Handy–Bessis bounds for a superconducting island with Josephson energy −25 cos φ + sin 3φ

A superconducting island has H = 4n² + V in units of its charging energy e²/2C, with V = −25 cos φ + sin 3φ. The phase φ has period 2π, and n = −i d/dφ counts Cooper pairs, with no cut-off. V has a local minimum of −25.2 at φ ≈ −0.113; a local maximum of 25.2 at φ ≈ 3.03. Bound the lowest level, E₀.

Bounds, including derived ones, are rounded outwards (lower ones down, upper ones up). Widths come from the printed numbers.

The lowest state has no node, so cₜ = ∫ψ cos tφ dφ and sₜ = ∫ψ sin tφ dφ are the moments of a positive measure. For a test function h, (H − E)h = R with
  R = −4h″ + (−25 cos φ + sin 3φ − E)h.
At E = E₀, ∫Rψ dφ = 0. Taking h = cos tφ and sin tφ gives
  −12.5cₜ₊₁ + [4t² − E]cₜ − 12.5cₜ₋₁ + 0.5sₜ₊₃ − 0.5sₜ₋₃ = 0
  −0.5cₜ₊₃ + 0.5cₜ₋₃ − 12.5sₜ₊₁ + [4t² − E]sₜ − 12.5sₜ₋₁ = 0
With c₀ = 1, in terms of E, c₁, s₁, c₂, s₂ and c₃,
  s₃ = E + 25c₁
  c₄ = 8s₁ − 2Es₁ + c₂ − 25s₂
  s₄ = 25 − 8c₁ + 2Ec₁ + 25c₂ − s₂
  c₅ = −25E − 624c₁ − 25s₁ + 32s₂ − 2Es₂
  s₅ = 25c₁ − s₁ − 32c₂ + 2Ec₂ + 25c₃

Their Toeplitz matrix must be positive. Where that fails, some h has R > 0, which the integral above forbids at E₀. At E = −19,
  h = 10.7 + 7 cos φ − 2.6 sin φ + 5 cos 2φ + sin 2φ + cos 3φ − sin 3φ
  h″ = −7 cos φ + 2.6 sin φ − 20 cos 2φ − 4 sin 2φ − 9 cos 3φ + 9 sin 3φ
  R = 115.3 − 168.5 cos φ − 69.8 sin φ + 73.7 cos 2φ + 83.5 sin 2φ − 7.5 cos 3φ − 56.8 sin 3φ − 11.2 cos 4φ + 16 sin 4φ − 0.5 cos 5φ + 2.5 sin 5φ + 0.5 cos 6φ + 0.5 sin 6φ
R is positive, with minimum 1.6 at φ ≈ −0.0498. As h > 0 too, the local energy E + R/h exceeds E, and E₀ > −19 (Barta).
At E = −17.4,
  h = −3 − 8 cos φ + 0.4 sin φ − 2 cos 2φ − 0.2 sin 2φ − cos 3φ + 0.4 sin 3φ
  h″ = 8 cos φ − 0.4 sin φ + 8 cos 2φ + 0.8 sin 2φ + 9 cos 3φ − 3.6 sin 3φ
  R = 48 − 71.3 cos φ + 10.06 sin φ + 45.9 cos 2φ − 20.68 sin 2φ − 28.4 cos 3φ + 20.86 sin 3φ + 12.3 cos 4φ − 9 sin 4φ + 0.1 cos 5φ − sin 5φ − 0.2 cos 6φ − 0.5 sin 6φ
R is positive, with minimum 2.0 at φ ≈ 0.389. Here h changes sign at φ ≈ −1.88 and 1.77. Kept only where h < 0, so that hR < 0, the test function is a trial state of energy below E, so E₀ < −17.4.
The table has the best bounds found as more moments are used, each with an exactly checked h. Diagonalization guides the search for E. The interval's width is relative to the first excitation energy, E₁ − E₀ ≈ 13.1.

moments up to | matrix size | E₀ | width | seconds
harmonic 4 | 5 | [−23.3, 0.1] | 1.8 | 0.04
harmonic 6 | 7 | [−18.8, −17.6] | 0.092 | 0.04
harmonic 8 | 9 | [−18.234, −18.183] | 0.0039 | 0.07
harmonic 10 | 11 | [−18.2098, −18.2084] | 1.1×10⁻⁴ | 0.1
harmonic 12 | 13 | [−18.209106, −18.209082] | 1.8×10⁻⁶ | 0.1
harmonic 14 | 15 | [−18.2090944, −18.2090940] | 3.1×10⁻⁸ | 0.2

Let E* be the lowest level for V = −25 cos φ + 0.5 sin 3φ. With test functions h,
  R = −4h″ + (−25 cos φ + 0.5 sin 3φ − E)h
  −12.5cₜ₊₁ + [4t² − E]cₜ − 12.5cₜ₋₁ + 0.25sₜ₊₃ − 0.25sₜ₋₃ = 0
  −0.25cₜ₊₃ + 0.25cₜ₋₃ − 12.5sₜ₊₁ + [4t² − E]sₜ − 12.5sₜ₋₁ = 0
  s₃ = 2E + 50c₁
  c₄ = 16s₁ − 4Es₁ + c₂ − 50s₂
  s₄ = 50 − 16c₁ + 4Ec₁ + 50c₂ − s₂
At E = −18.8,
  h = 7 + 7 cos φ − 0.2 sin φ + 3 cos 2φ + cos 3φ − 0.3 sin 3φ
  h″ = −7 cos φ + 0.2 sin φ − 12 cos 2φ − 9 cos 3φ + 2.7 sin 3φ
  R = 44.025 − 52.9 cos φ − 3.81 sin φ + 4.35 cos 2φ + 8 sin 2φ + 17.3 cos 3φ − 12.94 sin 3φ − 12.45 cos 4φ + 5.5 sin 4φ + 0.75 sin 5φ + 0.075 cos 6φ + 0.25 sin 6φ
R is positive, with minimum 0.40 at φ ≈ −0.00804. Also h > 0, so E* > −18.8.
At E = −17.6,
  h = −3 − 8 cos φ − 2 cos 2φ − 0.1 sin 2φ − cos 3φ + 0.2 sin 3φ
  h″ = 8 cos φ + 8 cos 2φ + 0.4 sin 2φ + 9 cos 3φ − 1.8 sin 3φ
  R = 47.25 − 72.825 cos φ + 0.75 sin φ + 45.3 cos 2φ − 7.86 sin 2φ − 28.6 cos 3φ + 10.47 sin 3φ + 12.5 cos 4φ − 4.5 sin 4φ + 0.025 cos 5φ − 0.5 sin 5φ − 0.05 cos 6φ − 0.25 sin 6φ
R is positive, with minimum 0.26 at φ ≈ 0.442. Here h changes sign at φ ≈ −1.77 and 1.83, so E* < −17.6.
Moments up to harmonic 14 put E* in [−18.1939902, −18.1939901], and E* − E₀ in [0.0151038, 0.0151043].